A particle in a polyiamond of 46 triangles

·· ·· ·· ·· ·· ▲A ·· ▲B ▼C ▲D ▼E ▲F ·· ··
·· ·· ·· ·· ▲G ▼H ▲I ▼J ▲K ▼L ▲M ·· ·· ··
·· ▲N ·· ▲O ▼P ▲Q ▼R ▲S ▼T ▲U ▼V ▲W ·· ▲X
▲Y ▼Z ▲a ▼b ▲c ·· ▲d ▼e ▲f ▼g ▲h ▼i ▲j ▼k
·· ·· ▼l ·· ▼m ·· ·· ▲n ▼o ▲p ▼q ▲r ·· ··
·· ·· ·· ·· ·· ·· ·· ▼s ▲t ·· ·· ·· ·· ··

These equilateral triangles of side 1 are joined along their common edges. Bound the lowest eigenvalue λ₁ of the continuum −∇² with hard walls. Then enclose the next levels.

Bounds are rounded outwards (lower ones down, upper ones up), and the tabulated levels μ are rounded down. Gaps and ratios come from the printed bounds.

The area is 23√3/2, so Faber–Krahn gives λ₁ ≥ 0.9121. Along the three lattice directions, chord lengths ℓ are at most (5, 5, 4) in S, T and U; (5, 4, 4) in H, K, V, e, f and g; (4, 4, 4) in L and M. Each chord costs at least π²/ℓ², |∇ψ|² is 2/3 of the three squared derivatives' sum, and no triangle, listed or not, has a smaller Σ1/ℓ² than the first, so λ₁ ≥ (2π²/3)(1/25 + 1/25 + 1/16) ≥ 0.9376.

Crouzeix–Raviart functions are linear on each triangle and match only at edge midpoints. Their lowest level μ obeys μu = 16u − 4s, where s sums u over the other edges of an edge's two triangles. By Collatz–Wielandt, the largest s/u for any positive u on the 52 inner edges bounds μ from below:

edge | u | s | s/u ≤
AH | 19 | 22 + 46 = 68 | 3.579
BC | 18 | 42 + 23 = 65 | 3.612
BJ | 42 | 18 + 62 + 73 = 153 | 3.643
CD | 23 | 18 + 20 + 43 = 81 | 3.522
DE | 20 | 23 + 43 + 6 = 72 | 3.600
DL | 43 | 23 + 20 + 69 + 43 = 155 | 3.605
EF | 6 | 20 | 3.334
GH | 22 | 19 + 15 + 46 = 80 | 3.637
GP | 15 | 22 + 11 + 20 = 53 | 3.534
HI | 46 | 19 + 22 + 62 + 64 = 167 | 3.631
IJ | 62 | 42 + 46 + 64 + 73 = 225 | 3.630
IR | 64 | 46 + 62 + 45 + 78 = 231 | 3.610
JK | 73 | 42 + 62 + 69 + 92 = 265 | 3.631
KL | 69 | 43 + 73 + 92 + 43 = 251 | 3.638
KT | 92 | 73 + 69 + 95 + 97 = 334 | 3.631
LM | 43 | 43 + 69 + 44 = 156 | 3.628
MV | 44 | 43 + 75 + 42 = 160 | 3.637
NZ | 2 | 2 + 3 = 5 | 2.500
OP | 11 | 15 + 5 + 20 = 40 | 3.637
Ob | 5 | 11 + 4 + 3 = 18 | 3.600
PQ | 20 | 15 + 11 + 45 = 71 | 3.550
QR | 45 | 64 + 20 + 78 = 162 | 3.600
RS | 78 | 64 + 45 + 95 + 79 = 283 | 3.629
ST | 95 | 92 + 78 + 79 + 97 = 346 | 3.643
Se | 79 | 78 + 95 + 42 + 72 = 287 | 3.633
TU | 97 | 92 + 95 + 75 + 90 = 352 | 3.629
UV | 75 | 44 + 97 + 90 + 42 = 273 | 3.640
Ug | 90 | 97 + 75 + 81 + 74 = 327 | 3.634
VW | 42 | 44 + 75 + 33 = 152 | 3.620
Wi | 33 | 42 + 50 + 25 = 117 | 3.546
Xk | 3 | 8 | 2.667
YZ | 2 | 2 + 3 = 5 | 2.500
Za | 3 | 2 + 2 + 4 + 2 = 10 | 3.334
ab | 4 | 5 + 3 + 2 + 3 = 13 | 3.250
al | 2 | 3 + 4 = 7 | 3.500
bc | 3 | 5 + 4 + 1 = 10 | 3.334
cm | 1 | 3 | 3.000
de | 42 | 79 + 72 = 151 | 3.596
ef | 72 | 79 + 42 + 81 + 59 = 261 | 3.625
fg | 81 | 90 + 72 + 59 + 74 = 295 | 3.642
fo | 59 | 72 + 81 + 28 + 32 = 213 | 3.611
gh | 74 | 90 + 81 + 50 + 48 = 269 | 3.636
hi | 50 | 33 + 74 + 48 + 25 = 180 | 3.600
hq | 48 | 74 + 50 + 28 + 21 = 173 | 3.605
ij | 25 | 33 + 50 + 8 = 91 | 3.640
jk | 8 | 3 + 25 = 28 | 3.500
no | 28 | 59 + 9 + 32 = 100 | 3.572
ns | 9 | 28 + 3 = 31 | 3.445
op | 32 | 59 + 28 + 28 = 115 | 3.594
pq | 28 | 48 + 32 + 21 = 101 | 3.608
qr | 21 | 48 + 28 = 76 | 3.620
st | 3 | 9 | 3.000

So μ ≥ 16 − 4×51/14 = 10/7, from BJ. Liu's bound 1/λ₁ ≤ 1/μ + (0.1893h)² allows for what such functions miss on triangles of side h. With h = 1 it gives λ₁ ≥ 1.359. From above, take a continuous piecewise linear ψ with these values on the lattice with h = 1/2, where dots lie on the wall:

                         ·       ·   ·   ·   ·   ·
                       ·   ·   ·   4   4   2   0   ·
                     ·   2   ·   7   9   7   ·   ·   ·
                   ·   3   6  10  14  14   9   ·
         ·       ·   2   5  10  15  18  16   9   ·       ·
       ·   ·   ·   1   3   5  11  17  19  16   8   ·   ·   ·
     ·   0   ·   0   ·   ·   ·  11  17  17  13   6   ·   0   ·
   ·   0   0   0   0   ·   ·   4  10  14  13   8   3   1   ·
 ·   ·   ·   0   ·   0   ·   ·   ·   8  10   7   ·   ·   ·
           ·   ·   ·   ·       ·   2   5   4   2   ·
             ·       ·       ·   0   ·   ·   ·   ·   ·
                               ·   0   ·
                                 ·   ·   ·

With Σψ² = 4699 and Σψψ′ = 12422 over neighbouring pairs, λ₁ ≤ 32(14097 − 12422)/(14097 + 12422) ≤ 2.022. On finer meshes, the same two methods give:

h | edges | μ | lower | upper | gap/upper | time
1/2 | 242 | 1.682 | 1.657 | 2.009 | 18% | 10 ms
1/4 | 1036 | 1.763 | 1.756 | 1.892 | 7.2% | 20 ms
1/8 | 4280 | 1.797 | 1.795 | 1.850 | 3.0% | 60 ms
1/16 | 17392 | 1.8115 | 1.811 | 1.834 | 1.3% | 1.1 s (also bounding λ₂ to λ₉)

The finest mesh also proves λ₂ ≥ ρ = 3.46. For a normalized trial state u of energy Λ < ρ and a field σ with div σ = −Λu, let η² = ∫|σ − ∇u|². Lehmann–Goerisch gives 1/λ₁ ≤ 1/Λ + ρη²/(Λ²(ρ − Λ)).

degree | triangles | η² | lower | upper Λ | gap/upper | time
2 | 184 | 0.043 | 1.763 | 1.8521 | 4.8% | 10 ms
4 | 184 | 0.0114 | 1.805 | 1.8294 | 1.3% | 20 ms
2 | 428, graded | 0.0056 | 1.815 | 1.8272 | 0.67% | 20 ms
4 | 672, graded | 5.3×10⁻⁵ | 1.82221 | 1.822331 | 0.0066% | 70 ms

With λ₆ ≥ 7.79 and five trial states of degree 4, the matrix form of the same bound gives:

level | Liu, h = 1/16 | lower | upper | upper over λ₁'s
2 | 3.463 | 3.48301 | 3.48337 | 1.91
3 | 4.858 | 4.88354 | 4.88415 | 2.68
4 | 6.252 | 6.2908 | 6.2927 | 3.45
5 | 6.499 | 6.5269 | 6.5283 | 3.58